Four bosons in a box with two barriers, in one dimension

Four bosons (ħ = m = 1) move in the continuum between hard walls at x = ±8, in the potential v(x) = 2χ[−2.75, −2.25] + 2χ[2.25, 2.75], where χ is 1 on its interval and 0 elsewhere. They have the softened dipolar repulsion w(r) = 2/(r² + 0.5625)^(3/2). E is the lowest level, and E′ the second level.

Bounds, including those on one-particle levels and Onsager's cost, are rounded outwards (lower ones down, upper ones up). Gaps come from the printed numbers.

The lowest one-particle levels are:
orbital | free wavenumber | energy to first order in v | certified at least
1 | (1/16)π | 0.019 + 0.194 | 0.120
2 | (1/8)π | 0.077 + 0.173 | 0.142
3 | (3/16)π | 0.173 + 0.004 | 0.178
4 | (1/4)π | 0.308 + 0.211 | 0.500
5 | (5/16)π | 0.482 + 0.148 | 0.581
Dropping w gives E ≥ 4 × 0.120 = 0.480.

Onsager: w is positive definite, so the four particles with countercharges 0.3, 0.2, 0.2 and 0.3 at −5.75, −1.5, 1.5 and 5.75 have energy ≥ 0, self-terms included. In place of their repulsion, v gains 0.3w(|x + 5.75|) + 0.2w(|x + 1.5|) + 0.2w(|x − 1.5|) + 0.3w(|x − 5.75|), at a cost of ½(4 + 0.3² + 0.2² + 0.2² + 0.3²)w(0) + 0.04w(3) + 0.12w(4.25) + 0.12w(7.25) + 0.09w(11.5) ≤ 10.105. The new levels give E ≥ 4 × 0.492 − 10.105 = −8.137, worse than dropping w.

A preliminary trial state gives E ≤ 1.32. Bazley's inequality w ≥ P[P(w + c)⁻¹P]⁻¹P − c holds for any projection P and shift c > 0. If P keeps the orbital products with energy under the cutoff 1.32 + 6c, all others stay at or above 1.32, and a finite matrix gives the bound. Projected singly, the pairs in the orbitals (1,1,1,1), even or odd under exchange, would trade means for harmonic means:
pair | number | ⟨w⟩ | 1/⟨1/(w + 0.1)⟩ − 0.1
(1,1) even | 6 | 0.557 | 0.064
First order is about 0.480 + 6 × 0.557 ≈ 3.822. The cutoff 1.92 keeps 117 states and gives 1.219. The best trial state's main configurations in the first eight orbitals have these uncertified weights.
orbitals | energy | in that matrix's lowest state | in the best trial state
(1,1,1,1) | 4 × 0.120 = 0.480 | 0.3056 | 0.2420
(1,1,2,2) | 2 × 0.120 + 2 × 0.142 = 0.524 | 0.1739 | 0.1383
(1,3,3,3) | 0.120 + 3 × 0.178 = 0.654 | 0.0606 | 0.0534
(1,2,2,3) | 0.120 + 2 × 0.142 + 0.178 = 0.582 | 0.0647 | 0.0493
(1,1,1,3) | 3 × 0.120 + 0.178 = 0.538 | 0.0575 | 0.0491
(1,1,3,3) | 2 × 0.120 + 2 × 0.178 = 0.596 | 0.0526 | 0.0414
(1,2,4,5) | 0.120 + 0.142 + 0.500 + 0.581 = 1.343 | 0.0234 | 0.0318
all others | – | 0.2617 | 0.3947

Rayleigh–Ritz gives upper bounds, and gaps are relative to w's effect, 0.796.
c | cutoff | states | lower | upper | gap | time
0.1 | 1.92 | 117 | 1.219 | 1.314 | 12% | 40 ms
0.3 | 3.12 | 336 | 1.265 | 1.281 | 2.0% | 70 ms
0.7 | 5.52 | 1105 | 1.2746 | 1.2763 | 0.21% | 0.58 s
So 1.2746 ≤ E ≤ 1.2763. The trial state has ⟨Σw⟩ ≈ 0.355 and largest natural occupations 2.001, 0.763, 0.642, 0.251.

The same method encloses the other states.
state | bound without w | main orbitals and weight | lower | upper | minus E
second level | 0.502 | (2,2,2,3), 23% | 1.3602 | 1.3619 | [0.0839, 0.0873]
third level | 0.524 | (3,3,3,3), 17% | 1.5356 | 1.5376 | [0.2593, 0.2630]

Other repulsions give:
w | E | E′ − E
0.2/(r² + 0.5625)^(3/2) | [0.6643, 0.6720] | [0.0490, 0.0651]
0.5/(r² + 0.5625)^(3/2) | [0.836, 0.855] | [0.045, 0.085]
1/(r² + 0.5625)^(3/2) | [1.033, 1.051] | [0.056, 0.095]
3/(r² + 0.5625)^(3/2) | [1.4295, 1.4326] | [0.0881, 0.0942]